The 3dπ level of He⁺ beside an antiproton at R = 3 bohr

An electron in ℝ³ has H = −½Δ − 2/r_A + 1/r_B in atomic units, with A and B fixed 3 apart. In ξ = (r_A+r_B)/3 and η = (r_B−r_A)/3, 3dπ has axial angular momentum m = 1, no node in ξ and one node in η. We enclose the 3dπ eigenvalue E.

Bounds are rounded outwards (lower ones down, upper ones up). Gaps and percentages come from the printed numbers, unless stated otherwise.

At R = 0 the level is the 3d state of charge 1, at −1/18. At large R, 3dπ becomes A's n = 3 parabolic state with n₁ = 0, n₂ = 1, at −2/9.

With E = −(2/9)p², 2r_Ar_B(H−E) splits into
X = −∂(ξ²−1)∂ + 1/(ξ²−1) + p²(ξ²−1) − 3ξ on ξ > 1 and Y = −∂(1−η²)∂ + 1/(1−η²) + p²(1−η²) − 9η on |η| < 1.
Let α be X's lowest eigenvalue, and β Y's second. Both grow with p, and they cancel at the p of 3dπ. So any p and λ with α ≥ λ ≥ −β prove E ≥ −(2/9)p², and the reverse inequalities prove the reverse.

For a lower bound take p = 0.505 and λ = −6.15, and put ν = 3/2p = 300/101 and x = 1.01(ξ−1). Expand in Laguerre functions, f = √x e^(−x/2) Σ cₖLₖ⁽¹⁾(x), whose squared norms go as the binomials C(k+1,1). X is the diagonal 2.02(k+1) − ν(ν−1) − 3, plus D†D with D = x d/dx + x/2 − 199/101, minus 0.505/(x+2.02). D†D is a sum of squares that link neighbouring k. The last term is −1/4 plus more squares, since f²x/(x+2.02) is the minimum of (f−d)² + xd²/2.02 over a second series d with coefficients dₖ. Dropping the squares that reach k ≥ 2 can only lower X + 6.15. It leaves a diagonal tail ≥ 3.10 and this form, exact in the proof and rounded here:
−0.9324c₀² + 2.175c₁² + (1.470c₀ + 2c₁)² + 0.25(c₀ − d₀)² + 0.5(c₁ − d₁)² + 0.2475(d₀ − d₁)².
Gaussian elimination, here and below on the exact form, gives the pivots 0.498 (d₀), 1.35 (c₀), 0.613 (d₁), 0.202 (c₁). Each negative one counts an eigenvalue under λ, and with no negative pivot, α ≥ −6.15.

On series Σ (2l+1)uₗPₗ⁽¹⁾(η) of associated Legendre functions, Y − 6.15 has the form Σ C(l+1,2)[(2l+1)(l²+l−15.15)uₗ² + 9(l+2)(uₗ−uₗ₊₁)² + 0.255025(l+2)(l+3)(uₗ−uₗ₊₂)²/(2l+3)]. Dropping the squares that reach l ≥ 6 leaves a tail ≥ 26.85 and this symmetric 5×5 band matrix:
l | diagonal | to l+1 | to l+2 | pivot
1 | −11.84 | −27 | −0.6121 | −11.8
2 | −0.06407 | −108 | −2.186 | 61.5
3 | 251.4 | −270 | −5.101 | 66.7
4 | 1249 | −540 | – | 125
5 | 2995 | – | – | 477
With one negative pivot, β ≥ 6.15 and E ≥ −(2/9)(0.505)² ≥ −0.0567.

For an upper bound keep every square, but set the coefficients with k ≥ 2 or l ≥ 6 to zero, which can only raise α and β. At p = 0.5, λ = −6.18 and ν = 3, X + 6.18 gives
−1.07c₀² + 1.86c₁² + (1.5c₀ + 2c₁)² + 2(0.5c₁)² + 0.25(c₀ − d₀)² + 0.5(c₁ − d₁)² + 0.25(d₀ − d₁)² + 0.75d₁²,
which is about −0.19 at (d₀, c₀, d₁, c₁) = (3, 7, 0, −3), so α < −6.18. Y − 6.18 gives Σ C(l+1,2)[(2l+1)(l²+l−15.18)uₗ² + 9(l+2)(uₗ−uₗ₊₁)² + 0.25(l+2)(l+3)(uₗ−uₗ₊₂)²/(2l+3)]:
l | diagonal | to l+1 | to l+2 | pivot
1 | −11.94 | −27 | −0.6 | −11.9
2 | −0.5571 | −108 | −2.143 | 60.5
3 | 250.0 | −270 | −5 | 62.1
4 | 1255 | −540 | – | 48.1
5 | 3951 | – | – | −2613
With 2 negative pivots, β < 6.18 and E < −0.0555.

Keeping N Laguerre and L Legendre terms, and tuning p, gives these bounds on E. The spreads are the distances between the two bounds on α, and on β, at the true p.
N | L | α spread | β spread | lower | upper | gap/(−E) | time
0 | 0 | – | – | −0.537 | none | – | 6 ms
2 | 3 | 0.07 | 3 | −0.0789 | −0.0526 | 47% | 10 ms
2 | 5 | 0.07 | 0.01 | −0.05639 | −0.05572 | 1.2% | 10 ms
3 | 7 | 0.001 | 4×10⁻⁶ | −0.056068 | −0.056057 | 0.020% | 9 ms
4 | 7 | 0.0001 | 4×10⁻⁶ | −0.05606422 | −0.05606334 | 0.0016% | 8 ms
5 | 7 | 2×10⁻⁵ | 4×10⁻⁶ | −0.05606393 | −0.05606377 | 0.00029% | 8 ms
6 | 9 | 3×10⁻⁶ | 2×10⁻¹⁰ | −0.056063855 | −0.056063830 | 4.5×10⁻⁵% | 9 ms
8 | 9 | 2×10⁻⁷ | 2×10⁻¹⁰ | −0.0560638451 | −0.0560638434 | 3.0×10⁻⁶% | 10 ms
The first row, with no squares, solves 4p + 1.5/p − 2.25/p² = 6.25. With long cuts but one whole group of squares omitted, the bound is −0.386 without 9(1−η) (589% too low), −0.0626 without D†D (12% too low), −0.0575 without p²(1−η²) (2.6% too low) and −0.0573 without the differences of the dₖ (2.2% too low).

Uncertified, the eigenfunctions of X and Y for 3dπ have ⟨ξ⟩ = 5.027, ⟨ξ²⟩ = 30.00, ⟨η⟩ = 0.101 and ⟨η²⟩ = 0.286. So ⟨1/r_A⟩ = (2/3)(5.027 + 0.101)/(30.00 − 0.286) = 0.115, ⟨1/r_B⟩ = (2/3)(5.027 − 0.101)/(30.00 − 0.286) = 0.111. Their unrounded values give ⟨−½Δ⟩ = 0.0636 and, by the virial theorem, dE/dR = −0.0025.

Changing the number of η nodes from 1, cuts that reach a gap of 0.01% before rounding give:
level | ξ, η nodes | p | N | L | E
2pπ | 0, 0 | 1.0 | 4 | 6 | [−0.23813, −0.23811]
3dπ | 0, 1 | 0.50 | 4 | 6 | [−0.056067, −0.056063]
4fπ | 0, 2 | 0.37 | 4 | 7 | [−0.030148, −0.030146]
5gπ | 0, 3 | 0.30 | 5 | 7 | [−0.019656, −0.019654]
6hπ | 0, 4 | 0.25 | 6 | 8 | [−0.013774, −0.013772]